Density-matrix conditions for a seven-site cluster with nine bonds in the Hubbard model

The seven sites have one orbital each, and the nine bonds are 1–2–3–4–5, 1–3, 1–5, 1–6, 2–7 and 3–6. The Hamiltonian is H = −Σ tᵢⱼhᵢⱼ + U Σ nᵢ↑nᵢ↓, where hᵢⱼ = Σσ (c†ᵢσ cⱼσ + h.c.) hops along a bond. The hopping tᵢⱼ is 0.5 on 2–7, and 1 on the other bonds, with U = 2.

We bound E₀, the lowest energy of this finite lattice model with four electrons and any spin, by minimizing ⟨H⟩ under conditions that every two-electron density matrix obeys. The dual solutions are verified in interval arithmetic.

Bounds are rounded outwards (lower ones down, upper ones up). Gaps, gains and their percentages come from the printed numbers.

The one-electron levels are −2.915, −0.840, −0.339, 0, 0.344, 1.750 and 2, so four free electrons close a shell below a gap of 0.501. The best determinant found, which breaks spin symmetry with |n↑ − n↓| up to 0.62, gives E₀ ≤ −6.3114 and a Lanczos vector of spin 0 over 441 determinants gives E₀ ≤ −6.5309, a correlation energy of 0.2195.

Averaged over spin rotations and the symmetry (1↔3, 4↔5), the one- and two-electron density matrices have 365 distinct entries, which fix ⟨H⟩ and are tied by ⟨Σnᵢ⟩ = 4 and ⟨c†c(Σnᵢ − 4)⟩ = 0. Condition D asks for ⟨A†A⟩ ≥ 0 for every combination A of products cc, which gives blocks of 28 singlet and 21 triplet pairs. Alone, it lets all 6 electron pairs take the ground state of two electrons with the one-body terms divided by 3. That energy is at least −1.7122 for a singlet and −1.2516 for a triplet, so E₀ ≥ 6×(−1.7122) = −10.2732. This puts 3.83 electrons in one orbital.

Q does the same for c†c†, and G for c†c less a constant, with 49 charge and 49 spin operators. T1 and T2 ask for ⟨A†A + AA†⟩ ≥ 0 with A made of ccc or of c†cc, in which three-electron terms cancel; T2 has 343 spin-½ and 147 spin-3/2 operators. Symmetry splits the blocks further.

conditions | largest block | seconds | E₀ ≥ | gap/correlation energy
DQ | 18 | 0.1 | −6.775 | 111%
DG | 29 | 0.2 | −6.5697 | 18%
DQG | 29 | 0.3 | −6.5636 | 15%
DQG + T1 | 60 | 0.6 | −6.5550 | 11%
DQG + T2 terms within a bond | 35 | 0.3 | −6.5636 | 15%
DQG + T2 terms on any two sites | 77 | 0.5 | −6.5625 | 14%
DQG + T1 + T2 | 185 | 4.6 | −6.5348 | 1.8%

The optima found violate the missing conditions by these lowest eigenvalues, for A with a unit vector of coefficients over distinct products of spin orbitals.

optimum | Q (singlet, triplet) | G (charge, spin) | T1 (spin ½, 3/2) | T2 (spin ½, 3/2)
D | −0.95, −0.95 | −0.27, −3.8 | −0.97, −0.97 | −3.8, −3.8
DQ | imposed | −0.041, −0.082 | −0.030, −0.016 | −0.091, −0.099
DG | −0.019, ≥ 0 | imposed | −0.020, −0.0025 | −0.031, −0.0072
DQG | imposed | imposed | −0.0098, −0.0016 | −0.010, −0.0057
DQG + T1 | imposed | imposed | imposed | −0.0057, −0.0051

A most violated T2 operator at the DQG optimum has 3%, 50% and 47% of its weight on one, two and three sites. Of the 0.0288 that T1 and T2 gain together, T1 alone brings 30% and T2 within bonds 0%. Taking one block out of DQG lowers its unrounded bound by 0.283 for D's singlets, 0.088 for G's spin block, 0.007 for G's charge block, 0.006 for Q's singlets and 0.003 for D's triplets, and by under 0.001 for Q's triplets. Some of the uncertified optimal moments compare with the symmetry-averaged trial state's as follows.

moment | DQ | DQG | all five | trial state
⟨n₁⟩ | 0.586 | 0.578 | 0.575 | 0.575
⟨n₂⟩ | 0.592 | 0.574 | 0.574 | 0.573
⟨n₄⟩ | 0.715 | 0.725 | 0.730 | 0.733
⟨n₆⟩ | 0.387 | 0.389 | 0.382 | 0.380
⟨n₇⟩ | 0.418 | 0.432 | 0.434 | 0.431
⟨n₁↑n₁↓⟩ | 0.025 | 0.053 | 0.058 | 0.059
⟨n₂↑n₂↓⟩ | 0.021 | 0.042 | 0.045 | 0.046
⟨n₄↑n₄↓⟩ | 0.045 | 0.060 | 0.066 | 0.068
⟨n₆↑n₆↓⟩ | 0.004 | 0.017 | 0.019 | 0.019
⟨n₇↑n₇↓⟩ | 0.001 | 0.002 | 0.003 | 0.003
⟨h₁₂⟩ | 0.830 | 0.833 | 0.838 | 0.839
⟨h₁₃⟩ | 1.091 | 1.111 | 1.119 | 1.121
⟨h₁₅⟩ | 0.463 | 0.462 | 0.454 | 0.452
⟨h₁₆⟩ | 0.860 | 0.869 | 0.871 | 0.872
⟨h₂₇⟩ | 0.761 | 0.759 | 0.759 | 0.759
⟨S₁·S₂⟩ | −0.100 | −0.078 | −0.077 | −0.077
⟨S₁·S₃⟩ | −0.212 | −0.150 | −0.145 | −0.144
⟨S₁·S₅⟩ | −0.030 | −0.018 | −0.016 | −0.016
⟨S₁·S₆⟩ | −0.098 | −0.081 | −0.079 | −0.079
natural occupation 1 | 1.970 | 1.971 | 1.973 | 1.973
natural occupation 2 | 1.808 | 1.775 | 1.810 | 1.822
natural occupation 3 | 0.088 | 0.141 | 0.120 | 0.111
natural occupation 4 | 0.061 | 0.074 | 0.066 | 0.065

As U varies, the first three rungs give these lower bounds.

U | best determinant | trial spin | E₀ ≤ | DQ | DG | DQG | last gap/correlation energy
−4 | −11.196 | 0 | −11.897 | −25.786 | −11.988 | −11.981 | 12%
1 | −6.8392 | 0 | −6.9267 | −7.017 | −6.9361 | −6.9337 | 8.0%
2 | −6.3114 | 0 | −6.5309 | −6.775 | −6.5697 | −6.5636 | 15%
4 | −5.639 | 0 | −6.064 | −6.575 | −6.191 | −6.175 | 26%
8 | −4.646 | 0 | −5.615 | −6.435 | −5.869 | −5.838 | 23%
16 | −4.094 | 1 | −5.262 | −6.345 | −5.628 | −5.589 | 28%